The ground-state spin of Fe₆ as a sulfide-bridged prismane

Sites 1, 2, 4, 5 are Fe²⁺ (s = 2); sites 3, 6 are Fe³⁺ (s = 5/2). H = Σ J Sᵢ·Sⱼ over 12 bonds (model values, cm⁻¹):
J = 250 on 1–3, 1–6, 2–3, 2–6, 3–4, 3–5, 4–6, 5–6
J = 150 on 1–2, 1–5, 2–4, 4–5
Without diagonalizing, which total spin from 0 to 13 has the least energy E(S)? M is the total Sᶻ.

Bounds are rounded outwards (lower ones down, upper ones up). Differences and the percentage come from the printed bounds.

Lieb–Mattis fails on the loop 1–2–3–1, with its 3 antiferromagnetic bonds. A best collinear state turns 3, 6 down and frustrates 1–2, 1–5, 2–4, 4–5, for an energy −12400 + 2×2400 = −7600 and |M| = 3.

S(A) sums the spins on the sites A, and a ⊗ b → c gives the sizes of two spins and of their sum. In a coupled state Sᵢ acts as gᵢS(A) (projection theorem), with g = 1 at first. Joining A to B adds the energy K times the product S(A)·S(B), where K = Σ J gᵢgⱼ over the bonds between them:
  Align S(1,2,4,5) to 8: g = 1/4, inner bonds 4×150×4 = 2400.
  Align S(3,6) to 5: g = 1/2.
  S(1,2,4,5) with S(3,6), 8 ⊗ 5 → 3: product (12 − 72 − 30)/2 = −45, K = 8×250×(1/4)×(1/2) = 250, energy −11250.
So min E ≤ 2400 − 11250 = −8850, with S = 3. DMRG finds nothing lower, which leaves E(3) ≤ −8850. Any sector with a lower bound above that is out.

Split H − 1150M into solvable pieces and their symmetry images, whose minima add up to a lower bound. M′ is a piece's own M:
  37.5 S(1,2,3)² − 187.5M′ is least at spin 3/2: 37.5×3.75 − 187.5×(3/2) = −140.625 [8 images]
  100 S(3,6)·S(1,2,4,5) − 400M′ is least at 5 ⊗ 8 → 3: 100×(−45) − 400×3 = −5700
Bonds in several pieces get their full J: 2×75 = 150 on 1–2; 100 + 2×75 = 250 on 1–3 (and bonds equivalent by symmetry). The pieces' fields total 400 + 4×187.5 = 1150 on every site. Subtract the squares' s(s+1) terms, 6225. The sum is −8×140.625 − 5700 − 6225 = −13050, so at M = S, E(S) ≥ −13050 + 1150S. That reaches −8850 at S ≈ 3.65, and excludes S ≥ 4.

A moment bound minimizes ⟨H⟩ requiring only ⟨O†O⟩ ≥ 0 for spin polynomials O of a given degree (at degree 3, scalars and vectors on connected sites), and that S² acts as S(S+1) in the moments used. Optimality adds two facts about a sector's lowest state: ⟨[H, Sᵢ·Sⱼ×Sₖ]⟩ = 0, and ⟨[O, [H, O]]⟩ ≥ 0 for O = Σ c Sᵢ·Sⱼ. Certified bounds on E(S) (costs are for S = 3), with a dash where one wasn't run:
S | multiplets | degree 1 (4 moments, <0.1 s) ≥ | degree 2 (24, <0.1 s) ≥ | + optimality (24, <0.1 s) ≥ | + degree 3 (97, 0.7 s) ≥ | trial ≤
0 | 75 | −9725.1 | −8250.1 | – | – | –
1 | 211 | −10411.7 | −8600.1 | – | – | –
2 | 311 | −10724.2 | −8800.1 | −8800.1 | −8800.1 | −8799.9
3 | 363 | −10874.4 | −8850.1 | −8850.1 | −8850.1 | −8850.0
4 | 365 | −10275.1 | −7850.1 | −7850.1 | −7850.1 | −7849.9
The spins not listed are already excluded.

Degree 1 removes none; degree 2 removes S = 0, 1 and 2. E(3) is enclosed to 0.1 cm⁻¹ (0.0011% of 8850). So the ground state has S = 3, as the collinear state suggests. The lowest level of another spin lies between −8800.1 + 8850 = 49.9 and −8799.9 + 8850.1 = 50.2 cm⁻¹ higher.

Uncertified mean ⟨Sᶻᵢ⟩ at M = S = 3 in the last relaxation (trial state in brackets): 1.69 (1.69) on {1,2,4,5}, −1.88 (−1.88) on {3,6}.